Stability against breakup of charges (−2, −1, +3, +2, −2) of masses (10, 5, 2, 1, 1) in a plane

Five point charges move in a continuous plane, with H = Σ pᵢ²/2mᵢ + Σᵢ<ⱼ qᵢqⱼ/rᵢⱼ and ħ = 1. Particles 1 to 5 have charges −2, −1, +3, +2, −2 and masses 10, 5, 2, 1, 1. E is the bottom of the spectrum, at zero total momentum. Labels such as 13 name groups of particles. Is there a bound state, and by how much?

All bounds are rounded outwards (lower ones down, upper ones up), with T rounded up. Percentages come from the printed numbers and, except the first trial function's, are rounded down.

By the HVZ theorem the continuum starts at the lowest breakup into two fragments. A trial energy proves binding only against lower bounds on those. A fragment with no attraction counts as 0, and a pair with attraction −g/r and ν = 1/mᵢ + 1/mⱼ has −2g²/ν. Triples are bounded below by a verified local energy (Barta) or by their pairs, and quadruples by a splitting into triples. Upper bounds come from Gaussians or from their own breakups. Rounded outwards:
13: g = 6, ν = 0.6, energy −120
14: g = 4, ν = 1.1, energy [−29.091, −29.090]
23: g = 3, ν = 0.7, energy [−25.715, −25.714]
24: g = 2, ν = 1.2, energy [−6.667, −6.666]
35: g = 6, ν = 1.5, energy −48
45: g = 4, ν = 2, energy −16
123: [−128.265, −127.384], at least 6.1% below its pair 13
124: [−29.446, −29.171], at least 0.27% below its pair 14
134: [−120.203, −120.000], not shown to be below its pair 13
135: [−129.671, −129.007], at least 7.5% below its pair 13
145: [−29.328, −29.208], at least 0.40% below its pair 14
234: [−25.759, −25.714], not shown to be below its pair 23
235: [−57.554, −57.334], at least 19% below its pair 35
245: [−16.365, −16.262], at least 1.6% below its pair 45
345: [−48.100, −48.000], not shown to be below its pair 35
1234: [−132.499, −127.384]
1235: [−132.806, −129.007]
1245: [−30.244, −29.208]
1345: [−145.285, −138.058]
2345: [−61.982, −57.718]

The breakups are:
fragments | their charges | energy
123 + 45 | 0, 0 | [−144.265, −143.384]
1345 + 2 | +1, −1 | [−145.285, −138.058]
245 + 13 | −1, +1 | [−136.365, −136.262]
135 + 24 | −1, +1 | [−136.338, −135.673]
1235 + 4 | −2, +2 | [−132.806, −129.007]
1234 + 5 | +2, −2 | [−132.499, −127.384]
134 + 25 | +3, −3 | [−120.203, −120.000]
235 + 14 | 0, 0 | [−86.645, −86.424]
124 + 35 | −1, +1 | [−77.446, −77.171]
2345 + 1 | +2, −2 | [−61.982, −57.718]
145 + 23 | −2, +2 | [−55.043, −54.922]
345 + 12 | +3, −3 | [−48.100, −48.000]
1245 + 3 | −3, +3 | [−30.244, −29.208]
234 + 15 | +4, −4 | [−25.759, −25.714]
125 + 34 | −5, +5 | 0
The threshold is in [−145.285, −143.384]. If the lowest breakup has oppositely charged fragments, their 1/r tail binds them. So it's enough to get below the breakups whose fragments aren't oppositely charged, which lie at or above −144.265 (123 + 45).

A first trial function is exp(−Σ aᵢⱼrᵢⱼ²), with a₁₃ = 160, a₁₄ = 0.14, a₂₃ = 3.6, a₂₄ = 0.029, a₃₅ = 0.17, a₄₅ = 6.2 and the rest zero. Its kinetic energy is Σaν ≈ (160 × 0.6 + 0.14 × 1.1 + 3.6 × 0.7 + 0.029 × 1.2 + 0.17 × 1.5 + 6.2 × 2) ≈ 111.4. Each ⟨1/r⟩ is √(2π/Ω), where Ω is the pair's resistance in a network of conductances aᵢⱼ: Ω₁₂ = 0.2820, Ω₁₃ = 0.006247, Ω₁₄ = 2.994, Ω₁₅ = 2.994, Ω₂₃ = 0.2757, Ω₂₄ = 3.221, Ω₂₅ = 3.222, Ω₃₄ = 2.993, Ω₃₅ = 2.992, Ω₄₅ = 0.1591. The potential energy is 2 × 4.720 − 6 × 31.71 − 4 × 1.449 + 4 × 1.449 − 3 × 4.774 − 2 × 1.397 + 2 × 1.396 + 6 × 1.449 − 6 × 1.449 − 4 × 6.284 ≈ −220.3. The total, about −108.9, is 25% short of −145.285.

Sums of such Gaussians, with every aᵢⱼ locally optimized as a random search adds terms, under a growing cap on their widths, give in ball arithmetic the upper bounds U. Margins are relative, and rounded down.
Gaussians | U | margin below −145.285 | below −143.384 (no proof) | seconds
1 | −111.5 | −23.3% | −22.3% | 0.1
4 | −137.8 | −5.16% | −3.90% | 0.5
12 | −142.2 | −2.13% | −0.826% | 1.4
35 | −143.269 | −1.39% | −0.0803% | 3.1
100 | −144.786 | −0.344% | 0.977% | 6.3
300 | −145.041 | −0.168% | 1.15% | 30

U first passes −144.265 with 100 Gaussians, so the system is bound. But U doesn't get below −145.285, so no least binding energy is proved. A separate splitting of H into triples gives E ≥ −166.84, so the binding energy is at most 23.5.

In the last trial state (⟨1/r⟩ is rounded so as to raise the energy, and ⟨r⟩ is uncertified):
pairs | qᵢqⱼ | ⟨1/r⟩ | ⟨r⟩ | ⟨r⟩ of the pair alone
12 | +2 | 9.8941 | 0.174 | –
13 | −6 | 38.988 | 0.0520 | 0.0500
14 | −4 | 5.3130 | 0.346 | 0.138
15 | +4 | 5.8541 | 0.324 | –
23 | −3 | 11.320 | 0.175 | 0.117
24 | −2 | 5.5728 | 0.349 | 0.300
25 | +2 | 4.4799 | 0.365 | –
34 | +6 | 4.7765 | 0.350 | –
35 | −6 | 6.6137 | 0.324 | 0.125
45 | −4 | 7.7324 | 0.254 | 0.250
Its potential energy is thus V ≤ −290.07, and its kinetic energy is found to be T ≤ 200.77/m₁ + 19.934/m₂ + 198.83/m₃ + 10.055/m₄ + 11.514/m₅. For other masses the same state, best dilated, gives E ≤ −V²/(4T). That proves binding if it's below each breakup whose fragments don't have opposite charges, since a 1/r tail binds any that do. For a fragment of three or more, lighter particles keep the lower bound, and ones f times as heavy at worst multiply it by f. For example:
change | T | E ≤ | those breakups ≥ | verdict
m₁ × 0.8 | 150.07 | −140.16 | −144.27 (123 + 45) | undecided
m₁ × 1.25 | 141.04 | −149.14 | −176.34 (123 + 45) | undecided
m₂ × 0.8 | 146.05 | −144.02 | −144.27 (123 + 45) | undecided
m₂ × 1.25 | 144.26 | −145.81 | −176.34 (123 + 45) | undecided
m₃ × 0.8 | 169.91 | −123.80 | −144.27 (123 + 45) | undecided
m₃ × 1.25 | 125.17 | −168.05 | −176.34 (123 + 45) | undecided
m₄ × 0.8 | 147.57 | −142.54 | −142.49 (123 + 45) | bound
m₄ × 1.25 | 143.04 | −147.05 | −146.05 (123 + 45) | bound
m₅ × 0.8 | 147.93 | −142.19 | −142.49 (123 + 45) | undecided
m₅ × 1.25 | 142.75 | −147.35 | −146.05 (123 + 45) | bound